Covering a molecule with small reduced density matrices: 8 electrons in 6 orbitals of Co(NH₃)O₂⁻ with its Co–N bond stretched to 2.65 Å

Co(NH₃)O₂⁻, trigonal planar at the metal, with its Co–N bond stretched from 2.00 to 2.65 Å. Its heavy atoms lie in the xz plane. Bond lengths in Å: Co–O6, Co–O7 1.62. We keep 8 electrons in 6 delocalized ROHF/def2-SVP orbitals of the triplet, named by their main parts, and freeze the other 46. Filled in the mean field: 1 = σ(Co–O6) − σ(Co–O7), 2 = σ(Co–O6) + σ(Co–O7), 3 = p(O7). Half filled: 4 = dx²−y²(Co), 5 = dyz(Co). Empty: 6 = σ*(O6–Co–O7).

H = Σ h_pq E_pq + ½ Σ (pq|rs)(E_pq E_rs − δ_qr E_ps), where E_pq = a_p†a_q + b_p†b_q, and a and b annihilate up and down electrons. Our bounds are for this finite model, defined by these rounded integrals, with h_pq = h_qp, (pq|rs) = (qp|rs) = (rs|pq) and all others zero. Repulsion integrals under 10 were replaced by their mean field. All energies are in millihartree.
h11 = −3672, h22 = −3093, h33 = −3068, h44 = −3832, h55 = −3812, h66 = −3316, h12 = 214, h13 = −45, h14 = −20, h16 = 425, h23 = 3, h24 = −119, h26 = 337, h34 = 136, h35 = 1, h36 = 4, h46 = −30
(11|11) = 559, (11|22) = 457, (11|33) = 456, (11|44) = 566, (11|55) = 562, (11|66) = 536, (22|22) = 506, (22|33) = 355, (22|44) = 400, (22|55) = 403, (22|66) = 439, (33|33) = 661, (33|44) = 330, (33|55) = 338, (33|66) = 382, (44|44) = 962, (44|55) = 870, (44|66) = 666, (55|55) = 942, (55|66) = 656, (66|66) = 592
(12|12) = 153, (13|13) = 21, (14|14) = 12, (15|15) = 14, (16|16) = 168, (23|23) = 20, (26|26) = 100, (34|34) = 15, (36|36) = 20, (45|45) = 42, (46|46) = 20, (56|56) = 23
(11|12) = −48, (11|16) = −47, (11|24) = 16, (11|26) = −53, (11|34) = −16, (22|12) = 56, (22|16) = 34, (22|23) = −19, (22|26) = 51, (33|12) = −152, (33|14) = 11, (33|16) = 72, (33|23) = 16, (33|26) = −114, (33|34) = 39, (33|36) = 49, (33|46) = 20, (44|12) = 34, (44|13) = 17, (44|16) = −251, (44|24) = 50, (44|26) = −52, (44|34) = −75, (44|36) = −34, (55|12) = 31, (55|13) = 12, (55|16) = −236, (55|24) = 38, (55|26) = −49, (55|34) = −65, (55|36) = −33, (66|12) = 20, (66|13) = 11, (66|16) = −121, (66|24) = 21, (66|26) = −24, (66|34) = −34, (66|36) = −14
(12|16) = −38, (12|23) = −15, (12|26) = 105, (12|34) = −20, (12|36) = −27, (12|46) = −19, (13|23) = −17, (13|36) = 11, (14|46) = −12, (15|56) = −16, (16|24) = −23, (16|26) = 18, (16|34) = 38, (16|36) = 29, (23|26) = −14, (23|36) = −10, (26|36) = −16, (26|46) = −11, (34|36) = 11

We want to raise a lower bound on the energy E of the lowest triplet by treating small clusters of orbitals exactly. Which clusters should they be, and how much does it matter that they agree where they overlap? The variational 2-RDM (two-electron reduced density matrix) lower bound, or bootstrap, is a semidefinite program. Its unknowns are the one- and two-body moments (expectation values), and it minimizes ⟨H⟩ under conditions that the true state meets. The moments that it finds, the minimizer, need not be those of any state. They can be taken real, and averaged over spin rotations. For an open shell, averaging over rotations makes the program smaller but the bound weaker. We start with the sum rules ⟨N⟩ = 8, ⟨E_pq N⟩ = 8⟨E_pq⟩ and ⟨S²⟩ = 2, and with ⟨O†O⟩ ≥ 0 for every O that removes two electrons (the P condition), adds two (Q) or moves one (G). At each step we try several further conditions, and keep the cheapest that gains at least nine tenths as much as the best.

For orbital 1, say, α1 = a1†a1, β1 = b1†b1, α1′ = 1 − α1, n1 = E11, m1 = 2 − n1, q1 = n1 − 1, S1 is its spin, and z1, s1 and d1 project on zero, single and double occupation. A configuration lists the number of electrons in each orbital. The upper bound comes from a truncated configuration-interaction (CI) trial state, here CI in the configurations 222110, 022112, 122111, 202112, 121211, 221210, 121112, 221111, 112112, 112211, 220112 and 211112, at −14963.960. Its main configurations, with their weights rounded down, are 222110 93.7%, 022112 3.0%, 122111 1.3%, 202112 0.47%, 121211 0.32%, 121112 0.32%. We build several such states with the help of full CI, which is affordable here, and pick one with a small error. Full CI also guides the search, by showing how much is left to gain. Numbers are computed in floating point unless they are called proved. Proved bounds are rounded outwards. Unproved energies and gains can be off by 1 in their last digit, as we round them so that they add up. Working uses the printed numbers, an expectation value given without working uses the unrounded moments, and a 0 may be a small number rounded.

Step 1. P, Q and G give −14971.238, which leaves a gap of 7.278. We show a few of the moments, rounded, in units of 10⁻⁴. We mostly pick ones that differ a lot from the trial state's, or that a test below depends on.
moment | meaning | trial state | minimizer
z2 | orbital 2 empty | 48 | 59
m1n6 | holes in orbital 1 times electrons in σ*(O6–Co–O7) | 1491 | 1794
S2·S4 | spin correlation of orbital 2 and dx²−y²(Co) | 0 | −65
S5·S6 | spin correlation of dyz(Co) and σ*(O6–Co–O7) | 4 | 90
E61 | an electron from orbital 1 to σ*(O6–Co–O7) | −420 | −334
E51E65 | electrons from orbital 1 to dyz(Co) and from dyz(Co) to σ*(O6–Co–O7) | 1509 | 2367
E61E43 | electrons from orbital 1 to σ*(O6–Co–O7) and from p(O7) to dx²−y²(Co) | −782 | −1285
Against the trial state, the minimizer changes the terms of H that move no electrons by +12.19. Among the others, it saves most on moving an electron from orbital 1 to σ*(O6–Co–O7) (−9.97), then two electrons from orbital 1 and p(O7) to dx²−y²(Co) and σ*(O6–Co–O7) (−3.82).

Erdahl's T1 condition is ⟨O†O + OO†⟩ ≥ 0 for any sum O of products of three annihilators. The three-body terms cancel. T2 is like T1, but for products of a creator followed by two annihilators. The negative eigenvalues of the whole T1 matrix, over spin orbitals, add up to −1234 in those units, with most weight on products of the orbitals 156 (26%), 146 (18%), 446 (9%) and 456 (6%). Those of T2 add up to −6393, led by 6†56 (9%), 6†16 (8%), 1†16 (6%) and 5†16 (6%).

To find the numbered tests, we scan thousands of simple inequalities at the minimizer, and pick a few that it breaks, favouring short ones with a large estimated gain.

(1) An odd number of electrons in dx²−y²(Co) leaves a net spin. With Y = q4 and T = 2 S2 + S4, Y + 2Tz is odd, so its square is at least 1, and averaging over rotations gives 3Y² + 4T² ≥ 3.
⟨Y²⟩ = ⟨1 − s4⟩ = 10000 − 9891 = 109
⟨T²⟩ = ⟨3 s2 + ¾ s4 + 4 S2·S4⟩ = 3(29) + ¾(9891) + 4(−65) ≈ 7245
⟨3Y² + 4T² − 3⟩ = 3(109) + 4(7245) − 30000 = −693, which is impossible. The trial state gives 240.

(2) This tests the amplitude for moving an electron from orbital 1 to σ*(O6–Co–O7) with the T1 operators u = a1b5a6, v = a1b1a5 and w = a5a6b6, writing (u,v) for ⟨u†v + vu†⟩.
(u,u) = ⟨α1β5α6 + α1′β5′α6′⟩ = ⟨¼ m1 + ¼ n6 − ¼ m1q5 − ¼ m1n6 + ¼ q5n6 − ⅓ S1·S5 + ⅓ S1·S6 − ⅓ S5·S6⟩ = ¼(916) + ¼(1253) − ¼(−2) − ¼(1794) + ¼(34) − ⅓(−82) + ⅓(−27) − ⅓(90) ≈ 91
(v,v) = ⟨α1β1α5 + α1′β1′α5′⟩ = ⟨½ − ½ m1 + ½ q5 + z1 − ½ m1q5⟩ = 5000 − ½(916) + ½(8) + 338 − ½(−2) = 4885
(w,w) = ⟨α5α6β6 + α5′α6′β6′⟩ = ⟨½ − ½ q5 − ½ n6 + d6 + ½ q5n6⟩ = 5000 − ½(8) − ½(1253) + 553 + ½(34) = 4939.5
(u,v) = ⟨a6†b5†b1a5⟩ = ⟨⅙ E61 + ⅙ E61q5 + ⅓ E51E65⟩ = ⅙(−334) + ⅙(19) + ⅓(2367) = 736.5
(u,w) = ⟨−a5†b6†b5a1⟩ = ⟨−⅙ E61 − ⅙ E61q5 − ⅓ E51E65⟩ = −⅙(−334) − ⅙(19) − ⅓(2367) = −736.5
(v,w) = ⟨a6†b6†b1a1⟩ = ⟨½ E61²⟩ = ½(−3465) = −1732.5
For O = 9u − v + w, (O,O) = 81(91) + 4885 + 4939.5 − 18(736.5) + 18(−736.5) − 2(−1732.5) = −5853.5, which is impossible. The trial state gives 5972.

We can ask that a few orbitals have a positive reduced density matrix, with only the electron numbers and spins that the other orbitals can complete. Its higher moments are new unknowns, shared with any other condition on those orbitals.
A condition's cost is its number of Lagrange multipliers: one for an equation or inequality, and r(r + 1)/2 for each spin block with r rows, which makes 2034 for P, Q and G. Its least eigenvalue is that of its matrix at the current minimizer, in the moments' units, with a row for each distinct product of operators. Its gain is the rise in the bound when we add it and solve again. A density matrix has a row for each allowed state. Higher moments are chosen to make the least eigenvalue as large as possible, even where kept conditions share them.
We rank the small sets of orbitals by an estimate of their gain, and try the leading ones and a few others.
condition | cost | least eigenvalue | gain
density matrix of {2,4} | 14 | −7.2 | 0.079
density matrix of {1,3,6} | 77 | −3.4 | 0.322
density matrix of {1,4,6} | 77 | −20 | 1.857
density matrix of {1,5,6} | 77 | −31 | 3.308
density matrix of {2,3,4} | 77 | −3.1 | 0.249
We keep the density matrix of {1,5,6}, and the gap falls to 3.970.

T2′ extends T2 by letting each of its two squares add its own single annihilators, on any of the same orbitals, to O. Braces limit O to some orbitals. Doublet or quartet limits O to that spin. Three-positivity is ⟨O†O⟩ ≥ 0 for every O with terms of degree one and three, with the three-body moments as new unknowns.
How much of that density matrix was needed? Each of these follows from it, and is tried in its place.
condition | cost | least eigenvalue | gain | part of its gain
T1 on {1,5,6} | 37 | −159 | 0.962 | 29%
density matrices of {1,5}, {1,6} and {5,6} | 42 | −27 | 0.142 | 4%
quartet T2 on {1,5,6} | 45 | −61 | 0.211 | 6%
T2′ on {1,5,6} | 606 | −298 | 1.976 | 60%
T1 on {1,5,6} plus T2′ on {1,5,6} | 643 | – | 1.976 | 60%
three-positivity on {1,5,6} | 1094 | −162 | 3.257 | 98%

Step 2.
moment | meaning | trial state | minimizer
z2 | orbital 2 empty | 48 | 56
S2·S4 | spin correlation of orbital 2 and dx²−y²(Co) | 0 | −55
S3·S5 | spin correlation of p(O7) and dyz(Co) | 12 | −57
E61 | an electron from orbital 1 to σ*(O6–Co–O7) | −420 | −339
E64² | a pair from dx²−y²(Co) to σ*(O6–Co–O7) | 0 | −80

(3) An odd number of electrons in dx²−y²(Co) leaves a net spin. With Y = q4 − 2 q5 and T = 2 S2 + S4, Y + 2Tz is odd, so 3Y² + 4T² ≥ 3.
⟨Y²⟩ = ⟨5 − s4 − 4 s5 − 4 q4q5⟩ = 50000 − 9921 − 4(9990) − 4(5) = 99
⟨T²⟩ = ⟨3 s2 + ¾ s4 + 4 S2·S4⟩ = 3(30) + ¾(9921) + 4(−55) ≈ 7311
⟨3Y² + 4T² − 3⟩ = 3(99) + 4(7311) − 30000 = −459, which is impossible. The trial state gives 240.

(4) An orbital that is empty or doubly occupied acts as a spin ½ (Anderson's pseudospin), which adding a pair flips. W = ¼[(n4 − 1)(n6 − 1) − (E46² + E64²)] is a product of the pseudospins of dx²−y²(Co) and σ*(O6–Co–O7). It is ¼ or −¾ if neither is singly occupied, and otherwise 0. So W ≤ ¼(1 − s4).
⟨¼(1 − s4) − W⟩ = ⟨¼ + ¼ q4 − ¼ s4 − ¼ q4n6 + ½ E64²⟩ = 2500 + ¼(64) − ¼(9921) − ¼(40) + ½(−80) = −14.25, which is impossible. The trial state gives 25.1.

An independent density matrix keeps its higher moments to itself, which matters only if it has two or more orbitals in common with another.
condition | cost | least eigenvalue | gain if independent | gain
density matrix of {4,6} | 14 | −8.3 | – | 0.055
density matrix of {1,3,6} | 77 | −0.77 | 0.062 | 0.081
density matrix of {1,4,6} | 77 | −15 | 0.844 | 0.871
density matrix of {2,3,4} | 77 | −2.7 | – | 0.180
density matrix of {2,3,5} | 77 | −2.3 | – | 0.050
density matrix of {2,4,5} | 77 | −4.9 | – | 0.084
density matrix of {3,4,6} | 77 | −6.1 | – | 0.330
We keep the density matrix of {1,4,6}, and the gap falls to 3.099.

Step 3.
moment | meaning | trial state | minimizer
m3 | holes in p(O7) | 123 | 222
z2 | orbital 2 empty | 48 | 53
S2·S4 | spin correlation of orbital 2 and dx²−y²(Co) | 0 | −50
S2·S5 | spin correlation of orbital 2 and dyz(Co) | 1 | 26
E61 | an electron from orbital 1 to σ*(O6–Co–O7) | −420 | −318

The negative eigenvalues of T1 add up to −429, led by 144 (12%), 166 (11%), 145 (8%) and 146 (8%). Those of T2 add up to −1927, led by 2†24 (6%), 2†25 (3%), 1†16 (3%) and 4†46 (3%).

(5) The spin of dyz(Co) can couple to orbital 2 only while that holds one electron, and S2·S5 is −¾ in a singlet and ¼ in a triplet. So S2·S5 ≤ ¼ s2.
⟨¼ s2 − S2·S5⟩ = ¼(33) − 26 = −17.75, which is impossible. The trial state gives 4.1.

condition | cost | least eigenvalue | gain if independent | gain
density matrix of {2,5} | 14 | −9.0 | – | 0.017
density matrix of {1,2,4} | 77 | −1.8 | 0.107 | 0.116
density matrix of {1,3,4} | 77 | −1.9 | 0.097 | 0.172
density matrix of {2,3,4} | 77 | −2.4 | – | 0.124
density matrix of {2,4,5} | 77 | −5.7 | – | 0.104
density matrix of {3,4,6} | 77 | −3.6 | 0.199 | 0.262
We keep the density matrix of {3,4,6}, and the gap falls to 2.837.

In one more step we solve with 5 conditions, but the one that we would keep narrows the gap by only 4%. We stop without it.

These three additions cost 231. Leaving out each addition in turn would lose 2.452, 0.803 and 0.262. For comparison, P, Q and G would leave 2.465 with the density matrices of all triples at a cost of 1540, or 3.747 with all of T1 at a cost of 2695, or 1.231 with all of T2′ at a cost of 30201.

For the member of the multiplet with Sz = S, which S₊ annihilates, instead of the average over rotations, P, Q and G alone would cost 5772 and leave an energy gap of 1.284.

For the conditions that we kept, the Lagrange multipliers write H as a constant plus terms with nonnegative expectation values (a sum-of-squares certificate, too long to print). Rounding them and the trial state, checking in exact arithmetic and rounding the result outwards proves −14966.798 ≤ E ≤ −14963.960.
Evaluating the certificate in the trial state shows where the remaining gap is, rounded so as to add up: 0.705 in Q, 1.240 in G, 0.395 in the density matrix of {1,5,6}, 0.305 in the density matrix of {1,4,6} and 0.192 in the density matrix of {3,4,6}. The other condition has under 0.001. Full CI gives −14965.053, so 1.093 of the gap is the trial state's own error.